Ground-state bootstrap of a double well coupled to two harmonic modes

On the whole of ℝ³, with ħ = 1, H = ½(p_x² + p_y² + p_z²) + V and
  V = 0.25(x² − 1)² − 0.5x + 2(y − x²/2)² + (z − x²/2)².
Bound the ground energy E₀ on both sides.

Bounds, including derived ones, are rounded outwards (lower ones down, upper ones up). Widths, growth factors and percentages come from the printed numbers, and keep two significant digits.

Expanded, V = x⁴ − 2x²y − x²z − 0.5x² + 2y² + z² − 0.5x + 0.25. The partial derivatives of V are
  V_x = 4x³ − 4xy − 2xz − x − 0.5
  V_y = −2x² + 4y
  V_z = −x² + 2z
Stationarity, ⟨[H, O]⟩ = 0, gives
  O = xp_x: ⟨p_x²⟩ = 4⟨x⁴⟩ − 4⟨x²y⟩ − 2⟨x²z⟩ − ⟨x²⟩ − 0.5⟨x⟩
  O = yp_y: ⟨p_y²⟩ = −2⟨x²y⟩ + 4⟨y²⟩
  O = zp_z: ⟨p_z²⟩ = −⟨x²z⟩ + 2⟨z²⟩
  O = p_x: 4⟨x³⟩ − 4⟨xy⟩ − 2⟨xz⟩ − ⟨x⟩ − 0.5 = 0
  O = p_y: −2⟨x²⟩ + 4⟨y⟩ = 0
So E₀ = ⟨ε⟩, with ε = 3x⁴ − 5x²y − 2.5x²z − x² + 4y² + 2z² − 0.75x + 0.25.

Every state has ⟨O†O⟩ ≥ 0, and the ground state also has ⟨O†[H, O]⟩ ≥ 0, as O cannot lower its energy. For O = ∂_x + W, with a polynomial W, these are ⟨P⟩ ≥ 0 and ⟨N⟩ ≥ 0, where
  P = xV_x + W² − W_x, N = ½V_xx − 2WV_x + 0.5|∇W|², and likewise in the other variables.

From below:
  O = ∂_x − 0.39 + 0.34x − 0.21y − 0.14z + 0.47x²: P₁ = 4.2209x⁴ + 0.3196x³ − 4.1974x²y − 2.1316x²z − 1.251x² − 0.1428xy − 0.0952xz + 0.0441y² + 0.0588yz + 0.0196z² − 1.7052x + 0.1638y + 0.1092z − 0.1879
  O = ∂_y − 0.04 + 0.04x + 1.9y − 0.01z − 0.94x²: P₂ = 0.8836x⁴ − 0.0752x³ − 5.572x²y + 0.0188x²z + 0.0768x² + 0.152xy − 0.0008xz + 7.61y² − 0.038yz + 0.0001z² − 0.0032x − 0.152y + 0.0008z − 1.8984
  O = ∂_z − 0.04 + 0.04x − 0.01y + 1.4z − 0.66x²: P₃ = 0.4356x⁴ − 0.0528x³ + 0.0132x²y − 2.848x²z + 0.0544x² − 0.0008xy + 0.112xz + 0.0001y² − 0.028yz + 3.96z² − 0.0032x + 0.0008y − 0.112z − 1.3984
  ε − 0.5P₁ − 0.5P₂ − 0.5P₃ = 0.22995x⁴ − 0.0958x³ − 0.1219x²y − 0.0196x²z − 0.4401x² − 0.0042xy − 0.008xz + 0.1729y² + 0.0036yz + 0.01015z² + 0.1058x − 0.0063y + 0.001z + 1.99235
This equals 1.7 + vᵀGv, where the positive pivots of G's Gaussian elimination show that it is a sum of squares:
  v = (z, y, x², x, 1), G = [0.01015, 0.0018, −0.0098, −0.004, 0.0005; 0.0018, 0.1729, −0.06095, −0.0021, −0.00315; −0.0098, −0.06095, 0.22995, −0.0479, −0.23; −0.004, −0.0021, −0.0479, 0.0199, 0.0529; 0.0005, −0.00315, −0.23, 0.0529, 0.29235], pivots ≈ 0.010, 0.17, 0.20, 0.0047, 0.016
Hence E₀ ≥ 1.7.

Give weight 1 to x and weight 2 to y, z and each momentum. Both conditions, for all O up to a total weight, and stationarity, for products of two such O, form a semidefinite program in the moments. Its least and greatest ⟨H⟩ bound E₀, and its duals are checked exactly. The width between the bounds is relative to the zero-point energy, E₀ − min V ≈ 2.73.

constraints | free moments | lower | upper | width | seconds
⟨V⟩ with position moments only | 13 | −0.5518 | none | — | 0.01
weight 2, without ⟨O†[H, O]⟩ ≥ 0 | 9 | 1.78 | none | — | 0.02
weight 2 (8 operators) | 10 | 1.78 | 3.04 | 0.46 | 0.03
weight 3 (14 operators) | 28 | 2.165 | 2.262 | 0.036 | 0.09
weight 4 (35 operators) | 60 | 2.176017 | 2.17622 | 7.4×10⁻⁵ | 0.8
weight 5 (56 operators) | 136 | 2.1760847 | 2.1760875 | 1.0×10⁻⁶ | 7
weight 6 (112 operators) | 221 | 2.17608619 | 2.17608620 | 3.7×10⁻⁹ | 79

Trial states give E₀ ≤ 2.30 (Hartree product) and E₀ ≤ 2.17608632 (24 oscillator states a variable). The bootstrap's upper bound passes the first at weight 3.

With constraints left out at weight 4, each bound's distance from the opposite end of the best interval, [2.17608619, 2.17608620], grows by the factor in brackets:

restriction | lower | upper
no product of two momenta | 2.17533 (×11) | 2.1782 (×16)
no O above weight 2 mixes variables | 2.144 (×460) | 2.31 (×1000)
⟨O†O⟩ only without momenta | 1.87 (×4400) | 2.194 (×130)
no O of weight 4 acts on x | 2.1690 (×100) | 2.240 (×480)
no O of weight 4 acts on y | 2.17569 (×5.7) | 2.1811 (×37)

The same constraints bound other means. The further columns are uncertified.

mean of | certified at weight 4 | a loose optimum at weight 2, without ⟨O†[H, O]⟩ ≥ 0 | Hartree product state
x | [0.46822, 0.46881] | 0.13 | 0.32
y | [0.31876, 0.31902] | 0.58 | 0.24
z | [0.31876, 0.31902] | 0.58 | 0.24
x² | [0.63753, 0.63804] | 1.15 | 0.47
y² | [0.40219, 0.40231] | 0.60 | 0.31
z² | [0.49614, 0.49627] | 0.70 | 0.41
xy | [0.24271, 0.24287] | 0.20 | 0.077
yz | [0.14678, 0.14690] | 0.35 | 0.056
xz | [0.23116, 0.23133] | 0.19 | 0.077

The variance of y is at least 0.3, so the dipole sum rule makes its polarizability at least 4 × 0.3² ≥ 0.360. A Gaussian with variances 0.32, 0.25 and 0.35, centred at (0.26, 0.19, 0.19), gives E₀ ≤ 2.353, above the best upper bound by 6.5% of the zero-point energy. The harmonic approximation min V + ½Σω, with min V ≈ −0.552 and ω ≈ 0.82, 1.64, 3.80, gives 2.578, which is provably too high.